Weighted clusters for the transverse-field Ising ferromagnet on the bilayer Lieb lattice, J = (−1, −1, −1), h = 1.5

Spins 1/2 with Pauli matrices X, Y, Z sit on the infinite bilayer Lieb lattice. Its 2D cell has six sites (A1, A2, B1 to B4), and B1(0,1) is B1 shifted by (0,1) cells. Each cell's eleven bonds form three symmetry classes:
class 1, J₁ = −1: A1–B1, A1–B1(0,1), A1–B3, A1–B3(−1,0), A2–B2, A2–B2(0,1), A2–B4, A2–B4(−1,0) (in a layer, making separate nets)
class 2, J₂ = −1: A1–A2 (rungs, making dimers)
class 3, J₃ = −1: B1–B2, B3–B4 (rungs, making dimers)
H = Σ J ZᵢZⱼ − h Σ Xᵢ counts each bond once, with h = 1.5. Bound the ground-state energy per site, e.

Bounds are rounded outwards (lower ones down, upper ones up). Gaps and percentages come from the printed numbers.

Let z₁, z₂, z₃ be the means of ⟨ZZ⟩ over each class and x(A), x(B) those of ⟨X⟩ over each letter's sites. Then e = −(4/3)z₁ − (1/6)z₂ − (1/3)z₃ − 0.5 x(A) − x(B). A site's X term anticommutes with its half of its bonds, of norm 2.5 at an A site and 1.5 at a B site. Their squares add, so e ≥ −(1/3)√(1.5² + 2.5²) − (2/3)√(1.5² + 1.5²) ≥ −2.3861.

Any state bounds e from above. These repeat a unit along the given cell vectors, perhaps with commuting or disjoint gates on top, so that interval arithmetic can evaluate them on the infinite lattice.
optimized unit | repeated by | e ≤
six unentangled spins | (1,0) (0,1) | −2.1543
six spins with 11 commuting gates exp(−iθSᶻSᶻ), one a bond, in local axes | (1,0) (0,1) | −2.1589
one 12-site cluster | (1,1) (1,−1) | −2.1580
two 12-site clusters joined by six 4-site gates | (2,0) (0,2) | −2.1591

For Anderson's cluster bound, spread one cell's total couplings, −8 for z₁, −1 for z₂, −2 for z₃, −3 for x(A) and −6 for x(B), over the matching terms in a cluster, to make an operator W. Averaged over its symmetry copies, ⟨W⟩ = 6e in the ground state, so e ≥ λ/6 for its lowest eigenvalue λ. The weights can be tuned, and other terms added with weights that cancel over equivalent places, since neither changes that average. These are five of 34 clusters tried with tuned weights, each the best trade-off of bound and simplicity in its size range, except II, picked as a weaker contrast:
I, a class-3 bond with its four neighbours: B1, B2, A1, A2, A1(0,−1), A2(0,−1)
II, a square with two of its eight neighbours: A1, A2, B2, B1, B1(0,1), B2(0,1)
III, B1 with its three neighbours and four further sites: B1, B2, A1, A1(0,−1), A2, A2(0,−1), B1(0,1), B1(0,−1)
IV, a class-2 bond with its eight neighbours: A1, A2, B1, B2, B3, B4, B1(0,1), B2(0,1), B3(−1,0), B4(−1,0)
V, a class-3 bond with its four neighbours and eight further sites: B1, B2, A1, A2, A1(0,−1), A2(0,−1), B3, B4, B3(−1,0), B3(0,−1), B4(−1,0), B4(0,−1), B3(−1,−1), B4(−1,−1)

The table has certified lower bounds on e, with the number of free weights in brackets. The gap is from a row's best bound to the best trial state's energy, relative to that energy's magnitude, 2.1591.
cluster | sites | bonds by class | equal weights | tuned weights | added pair terms | added three-site terms | gap | seconds
I | 6 | 4+2+1 | −2.1699 | none free | none free | none free | 0.50% | <0.1
II | 6 | 4+1+2 | −2.1797 | none free | none free | none free | 0.95% | <0.1
III | 8 | 6+2+1 | −2.2349 | −2.1647 (5) | −2.1636 (18) | −2.1636 (74) | 0.21% | 0.8
IV | 10 | 8+1+4 | −2.1618 | none free | none free | none free | 0.13% | <0.1
V | 14 | 12+2+5 | −2.1706 | −2.1609 (3) | −2.1603 (10) | not run | 0.056% | 23
On V, tuned weights close 84% of the gap from −2.1706 and added pair terms 5.2%.

Number the sites of III from 1 to 8. Each row's terms share its weight evenly.
for | terms | equal weight | mean in a ground state of that W | tuned weight
z₁ | 1–3, 1–4 | −8/3 | 0.875 | −4.3
z₁ | 2–5, 2–6 | −8/3 | 0.850 | −2.6
z₁ | 3–7, 4–8 | −8/3 | 0.621 | −1.1
z₂ | 3–5, 4–6 | −1 | 0.843 | −1
z₃ | 1–2 | −2 | 0.878 | −2
x(A) | 3, 4 | −1.5 | 0.348 | −1.9
x(A) | 5, 6 | −1.5 | 0.433 | −1.1
x(B) | 1 | −1.5 | 0.349 | −3.2
x(B) | 2 | −1.5 | 0.356 | −2.3
x(B) | 7, 8 | −3 | 0.774 | −0.5
Equal weights let x(B) be 0.349 on site 1 but 0.774 on the equivalent site 7. Tuning gives these two terms the weights −3.2 and −0.25, and both means become 0.502 in a mixture of the tuned W's lowest states. With these rounded weights, interval Cholesky factorization proves W ≥ −12.9886, so e ≥ −2.1648. The table's −2.1647 comes from a separate certificate, with the weights tuned to seven decimals.

That optimum still tells apart operators that the lattice makes equivalent. Added terms equalize the set below, the best of up to four tried, using two of the 13 further free weights.
added terms | mean beforehand | weight
Y₁Y₃, Y₁Y₄ | −0.075 | −0.4
Y₂Y₅, Y₂Y₆ | −0.067 | 0.13
Y₃Y₇, Y₄Y₈ | −0.058 | 0.27
The ten earlier weights are now −6.5, −1.22, −0.28, −1, −2, −2.34, −0.66, −4.31, −1.57, −0.12. With this rounding, W ≥ −12.9847, so e ≥ −2.1642, a gain of 0.0006. The table's −2.1636 comes from a separate certificate, with all 18 free weights tuned to seven decimals.

The best lower bound is the table's entry for V with added pair terms, whose certificate isn't printed. So −2.1603 ≤ e ≤ −2.1591. Quantum Monte Carlo on 864 sites at temperature 1/10 gives an uncertified −2.1596 ± 0.0004.

Reusing cluster IV, without added terms, at other values of h gives these bounds, beside some of its uncertified means:
h | e ≥ | x(A) | x(B)
0 | −1.8334 | 0.00 | 0.00
0.5 | −1.8695 | 0.10 | 0.17
1 | −1.9782 | 0.21 | 0.33
2 | −2.4312 | 0.53 | 0.69
2.5 | −2.7955 | 0.72 | 0.85
3.5 | −3.6822 | 0.89 | 0.95
Used as a trial state at another h, the original ground state has energy e + (−(1/3)x(A) − (2/3)x(B))(h − 1.5), which can't be below that row's bound. Since e ≤ −2.1591, h = 2 gives (1/3)x(A) + (2/3)x(B) ≤ (−2.4312 + 2.1591)/(−0.5) ≤ 0.545 and h = 1 gives (1/3)x(A) + (2/3)x(B) ≥ (−1.9782 + 2.1591)/0.5 ≥ 0.361.